Stability against breakup of charges (+2, +2, −1, −2) of masses (1.5, 1.5, 1, 1) in a plane

Four point charges move in a continuous plane, with H = Σ pᵢ²/2mᵢ + Σᵢ<ⱼ qᵢqⱼ/rᵢⱼ and ħ = 1. Particles 1 to 4 have charges +2, +2, −1, −2 and masses 1.5, 1.5, 1, 1. E is the bottom of the spectrum, at zero total momentum, with identical particles symmetric in space. Labels such as 13 name groups of particles. Is there a bound state, and by how much?

All bounds are rounded outwards (lower ones down, upper ones up), with T and the required −V rounded up. Percentages come from the printed numbers and, except the first trial function's, are rounded down.

By the HVZ theorem the continuum starts at the lowest breakup into two fragments. A trial energy proves binding only against lower bounds on those. A fragment with no attraction counts as 0, and a pair with attraction −g/r and ν = 1/mᵢ + 1/mⱼ has −2g²/ν. Triples are bounded below by a verified local energy (Barta) or by their pairs. Upper bounds come from Gaussians or from their own breakups. Rounded outwards:
13, 23: g = 2, ν = 5/3, energy −4.8
14, 24: g = 4, ν = 5/3, energy −19.2
123: [−4.8124, −4.8000], not shown to be below its pair 13
124: [−21.8616, −21.6995], at least 13% below its pair 14
134, 234: [−19.2501, −19.2000], not shown to be below its pair 14

The breakups, up to symmetry, are:
fragments | their charges | energy
13 + 24 | +1, 0 | −24
124 + 3 | +2, −1 | [−21.8616, −21.6995]
134 + 2 | −1, +2 | [−19.2501, −19.2000]
123 + 4 | +3, −2 | [−4.8124, −4.8000]
12 + 34 | +4, −3 | 0
The lowest is 13 + 24.

A first trial function is exp(−Σ aᵢⱼrᵢⱼ²), with a₁₃ = a₂₃ = 1.0, a₁₄ = a₂₄ = 3.9 and the rest zero. Its kinetic energy is Σaν ≈ (2 × 1.0 × 5/3 + 2 × 3.9 × 5/3) ≈ 16.33. Each ⟨1/r⟩ is √(2π/Ω), where Ω is the pair's resistance in a network of conductances aᵢⱼ: Ω₁₂ = 0.4082, Ω₁₃ = Ω₂₃ = 0.6020, Ω₁₄ = Ω₂₄ = 0.2302, Ω₃₄ = 0.6282. The potential energy is 4 × 3.923 − 4 × 3.231 − 8 × 5.224 + 2 × 3.163 ≈ −32.70. The total, about −16.37, is 32% short of −24.0000.

Sums of such Gaussians, symmetrized and with every aᵢⱼ locally optimized as a random search adds terms, under a growing cap on their widths, give in ball arithmetic the upper bounds U. Margins are relative, and rounded down.
Gaussians | U | margin below −24.0000 | seconds
1 | −20.24 | −15.7% | 0.03
3 | −24.37 | 1.54% | 0.09
8 | −26.24 | 9.33% | 0.3
20 | −26.7427 | 11.4% | 1.1
60 | −26.8463 | 11.8% | 3.1
200 | −26.8546 | 11.8% | 12

U first passes −24.0000 with three Gaussians. The system is bound, by at least 2.85. A separate splitting of H into triples gives E ≥ −29.845, so the binding energy is at most 5.85.

In the last trial state (⟨1/r⟩ is rounded so as to raise the energy, and ⟨r⟩ is uncertified):
pairs | qᵢqⱼ | ⟨1/r⟩ | ⟨r⟩ | ⟨r⟩ of the pair alone
12 | +4 | 3.2135 | 0.462 | –
13, 23 | −2 | 4.0556 | 0.469 | 0.417
14, 24 | −4 | 7.0722 | 0.317 | 0.208
34 | +2 | 3.1188 | 0.517 | –
Its potential energy is thus V ≤ −53.708, and its kinetic energy is found to be T ≤ 8.2847/m₁ + 8.2847/m₂ + 3.1261/m₃ + 12.683/m₄. For other masses the same state, best dilated, gives E ≤ −V²/(4T). That proves binding if it's below each breakup whose fragments don't have opposite charges, since a 1/r tail binds any that do. For example:
change | T | E ≤ | those breakups ≥ | verdict
m₁ × 0.8 | 28.237 | −25.538 | −23.564 (13 + 24) | bound
m₁ × 1.25 | 25.751 | −28.004 | −25.670 (14 + 23) | bound
m₃ × 0.8 | 27.637 | −26.093 | −23.374 (13 + 24) | bound
m₃ × 1.25 | 26.231 | −27.491 | −24.655 (13 + 24) | bound
m₄ × 0.8 | 30.027 | −24.016 | −21.496 (13 + 24) | bound
m₄ × 1.25 | 24.319 | −29.653 | −26.619 (13 + 24) | bound
m₁ and m₂ × 0.8 | 29.617 | −24.348 | −21.819 (13 + 24) | bound
m₁ and m₂ × 1.25 | 24.647 | −29.258 | −26.087 (13 + 24) | bound
At the original masses it's enough that −V ≥ 50.776 > √(4 × 26.856 × 24.0000). The repulsions add up to at most 19.10 and can only raise thresholds, so they could all be 15% stronger.